The low levels of an electron and 6 charges in a centred trigonal bipyramid

Centre 1 (charge 6) is at (0,0,0); centres 2–4 (charge −0.25) are at height z = 0, 3 from the z axis, at azimuths 0°, 120° and 240°; centre 5 (charge −0.25) is at (0,0,3); centre 6 (charge −0.25) is at (0,0,−3). They are held fixed. An electron in ℝ³, at distances r₁, …, r₆ from them, has H = −½Δ − 6/r₁ + 0.25/r₂ + … + 0.25/r₆ in atomic units. Which levels lie below −1.125, and in what order?

Bounds are rounded outwards (lower ones down, upper ones up). Gaps come from the printed bounds.

The point group D₃h makes the sites within {2–4} and {5,6} equivalent. Its 6 symmetry sectors are named here by a function that belongs to each, about the centroid, (s) being the invariant one and φ the azimuth; (x,y) and (xz) are 2-fold. The second level of (s) is called 2(s). One s orbital on each of the 6 sites spans 3×(s), (x,y) and (z), and the 18 p orbitals span 2×(s), 4×(x,y), 3×(z), 2×(xz) and (sin 3φ).

Charge 6 alone has shells at −18, −9/2 and −2, and the others add 0.417 at its site. First-order perturbation theory within each shell is uncertified, and its states, described in brackets, needn't resemble the true ones. Matched to each sector's levels by rank, it puts 1(s) (1s) near −17.58, 1(x,y) (2p) near −4.084, 2(s) (2s) near −4.083, 1(z) (2p) near −4.082, 2(x,y) (mostly 3p) near −1.608, 3(s) (mostly 3s) near −1.594, 1(xz) (3d) near −1.593, 2(z) (3p) near −1.581, 3(x,y) (mostly 3d) near −1.572 and 4(s) (mostly 3d) near −1.565.

By Birman–Schwinger, the levels below −(1.5)²/2 are as many as the eigenvalues above 1.5 of Σ ZᵢPᵢₙ/n, where Zᵢ is site i's charge and Pᵢₙ projects on its shell n of Sturmians (hydrogen orbitals with exponent 1.5) in the inner product of −½Δ + 1.125. Past shell N, 0 ≤ 1/n ≤ 1/(N+1). The count is largest with 1/(N+1) for the charge 6 and 0 for the negative ones, and smallest the other way round. The larger count is finite once 6/(N+1) < 1.5, from N = 4 on. Interval arithmetic gives these numbers of levels in each sector, and of states in all:
N | (s) | (x,y) | (z) | (xz) | others | states | time
2 | ≥2 | ≥1 | ≥1 | ≥0 | ≥0 | ≥5 | 8 ms
3 | ≥4 | ≥3 | ≥2 | ≥1 | ≥0 | ≥14 | 10 ms
4 | 4 | 3 | 2 | 1 | 0 | 14 | 20 ms
So exactly 14 states, not counting spin, lie below −1.125.

Moving the exponent from 1.5 until a count changes encloses each level E.
level | N=4 (0.1 s) | N=8 (0.4 s) | N=11 (2.2 s) | functions | last gap/(−E)
1(s) | [−18.1, −16.5] | [−18.00, −17.17] | [−17.89, −17.36] | 348 | 3%
2(s) | [−4.42, −3.74] | [−4.16, −3.93] | [−4.15, −3.99] | 348 | 4%
3(s) | [−1.87, −1.44] | [−1.647, −1.551] | [−1.619, −1.564] | 348 | 4%
4(s) | [−1.80, −1.41] | [−1.63, −1.51] | [−1.593, −1.540] | 348 | 3%
1(x,y) | [−4.48, −3.76] | [−4.26, −4.01] | [−4.17, −4.05] | 546 | 3%
2(x,y) | [−1.89, −1.47] | [−1.69, −1.57] | [−1.656, −1.593] | 546 | 4%
3(x,y) | [−1.79, −1.41] | [−1.66, −1.52] | [−1.607, −1.553] | 546 | 3%
1(z) | [−4.47, −3.76] | [−4.26, −4.00] | [−4.17, −4.05] | 298 | 3%
2(z) | [−1.78, −1.41] | [−1.67, −1.52] | [−1.639, −1.552] | 298 | 6%
1(xz) | [−1.88, −1.47] | [−1.666, −1.575] | [−1.618, −1.587] | 458 | 2%
Of 35 pairs of levels in different sectors, these columns order 19, 19 and 19. N = 11 proves 1(s) < (1(x,y), 1(z), 2(s), not fully ordered) < (2(x,y), 2(z), 3(s), 1(xz), 3(x,y), 4(s), not fully ordered).

The counts are also what Lehmann's method needs. If (H−λ)(H+1.125) is negative on the span of m independent trial functions of a sector, the top m of its counted levels lie above λ. With Ritz's upper bounds, even-tempered s, p, d and f Gaussians of that symmetry give
1(s) in [−17.58411, −17.58329], 2(s) in [−4.08409, −4.08330], 3(s) in [−1.5991, −1.5967] and 4(s) in [−1.5689, −1.5669] (188 functions, 10 s);
1(x,y) in [−4.08447, −4.08407], 2(x,y) in [−1.6108, −1.6091] and 3(x,y) in [−1.5763, −1.5740] (176 functions, 17 s);
1(z) in [−4.08215, −4.08176] and 2(z) in [−1.5849, −1.5835] (117 functions, 6.5 s);
1(xz) in [−1.5955, −1.5930] (99 functions, 11 s).
Taking the better of each pair of bounds, 1(s) < (1(x,y), 2(s), overlapping) < 1(z) < 2(x,y) < 3(s) < 1(xz) < 2(z) < 3(x,y) < 4(s).

Among the pairs of levels in different sectors that the first-order estimate orders, these bounds confirm 34 and reverse none.

With all lengths times 1.5, N = 11 gives 1(s) in [−18.00, −17.38], 1(x,y) in [−4.37, −4.15], 2(s) in [−4.28, −4.10], 1(z) in [−4.37, −4.15], 2(x,y) in [−1.785, −1.707], 3(s) in [−1.779, −1.702], 1(xz) in [−1.782, −1.706], 2(z) in [−1.78, −1.67], 3(x,y) in [−1.78, −1.67] and 4(s) in [−1.750, −1.662]. These enclosures don't show that any pair changes order.